A pseudospin-9/2 Bose gas with collision energies 2, 5, 2, 0, 2: bounds for all particle numbers

N bosons share the 10 states of a pseudospin f = 9/2, such as the lowest Landau level of a sphere with 9 vortices. With n_F the number of pairs of total spin F = 1, 3, 5, 7, 9,
H = 2 n₁ + 5 n₃ + 2 n₅ + 2 n₉.
Bound the ground-state energy E_N for every N, and the energy per pair e = lim 2E_N/N².

Bounds are rounded outwards (lower ones down, upper ones up). Gaps and percentages come from the printed numbers.

The energy per pair is linear in the fractions x_F of pairs with each F, and any condensate bounds it from above. In one Zeeman state the x_F are squared Clebsch–Gordan coefficients, and the energies are about 2 for |9/2⟩, 1.059 for |7/2⟩, 1.493 for |5/2⟩, 2.285 for |3/2⟩ and 2.036 for |1/2⟩. The lowest has x = (0, 0, 0, 8/17, 9/17) and the energy 18/17. Among all superpositions of two Zeeman states, the following have the two lowest interior minima. The state √p |9/2⟩ + √(1 − p) |3/2⟩ has 2 p² + (5554/2431) (1 − p)² + (14/17) p(1 − p), which is at most 1.272 at p = 0.541. The state √p |9/2⟩ + √(1 − p) |1/2⟩ has 2 p² + (1142/561) (1 − p)² + (236/221) p(1 − p), which is at most 1.276 at p = 0.506. A search over all 10 amplitudes finds nothing below the best of these, so e ≤ 1.059, with x ≈ (0, 0, 0, 0.471, 0.529).

For k = 1, …, 9, the rank-k multipole's square, N + 2 Σ R_k(F) n_F with the 6j symbol R_k(F) = 10{9/2 9/2 F; 9/2 9/2 k}, isn't negative. So G_k = Σ R_k(F) x_F ≥ −1/(N − 1), which tends to 0. Minimizing over the x_F under such conditions bounds e from below. Start from e ≥ 0 at x₇ = 1, and each time impose the violated one that gains most.
1. G₃ = (−4550 x₁ + 555 x₃ + 2709 x₅ − 1568 x₇ + 1764 x₉)/6006 is −0.261 there. Imposing G₃ ≥ 0 gives e ≥ 0.733, at x₅ = 224/611 and x₇ = 387/611. In its place, G₂ (which was −0.48) would give 0.711.
2. G₂ = (58 x₁ + 23 x₃ − 19 x₅ − 32 x₇ + 36 x₉)/66 is −0.413 there. Imposing G₂ ≥ 0 gives e ≥ 0.941, at x₇ = 9/17 and x₉ = 8/17. In its place, G₁ (which was −0.061) would give 0.757.
All 9 now hold. As Σ x_F = 1,
2 x₁ + 5 x₃ + 2 x₅ + 2 x₉ = 16/17 + (143/272) G₃ + (451/272) G₂ + (9803/2856) x₃ + (265/204) x₅,
so for every N, (16/17) N(N − 1) − (297/136) N ≤ 2E_N ≤ (18/17) N(N − 1).

Unrounded, the best condensate has, for k ≤ 8, G₁ ≈ 0.49, G₂ ≈ 0.061, G₃ ≈ 0.033, G₄ ≈ 0.19, G₅ ≈ 0.23, G₆ ≈ 0.14, G₇ ≈ 0.050, G₈ ≈ 0.010. With its energy rounded up to 1.059, the excess of 0.118 over 0.941 comes from the certificate's terms (multiplier times value in the unrounded state), led by (451/272)·0.0606 for G₂ (85%) and (143/272)·0.0326 for G₃ (15%).

Any q of the bosons have at least the q-particle ground energy, so that energy per pair also bounds e. It can be taken for the plain H, or after subtracting the best multiples of the G_k.
q | levels | e ≥, plain | e ≥, with G_k | gap | time
2 | 5 | 0.000 | 0.941 | 15% | <1 ms
3 | 15 | 0.529 | 0.941 | 15% | 30 ms
4 | 43 | 0.705 | 0.941 | 15% | 50 ms
6 | 227 | 0.847 | 0.941 | 15% | 80 ms
8 | 910 | 0.907 | 0.941 | 15% | 0.9 s
Gaps are shares of 101/55 − 1.059, the gain over the mean pair energy. So 0.941 ≤ e ≤ 1.059. With the energy capped at that upper bound, the linear program proves that the optimal condensate has x₁ ≤ 0.045 and a spin per boson, √(24.75 G₁), of 2.75 to 3.51.

At finite N, the bounds on E_N are:
N | ≥ (same certificate) | ≥ (linear program at this N) | ≤ (diagonalization) | ≤ (condensate)
5 | 3.9 | 3.9 | 8.0 | 10.6
6 | 7.5 | 7.5 | 12.8 | 15.9
8 | 17.6 | 17.6 | 25.5 | 29.7
9 | 24.0 | 24.0 | 33.4 | 38.2
12 | 49.0 | 49.0 | 63.6 | 69.9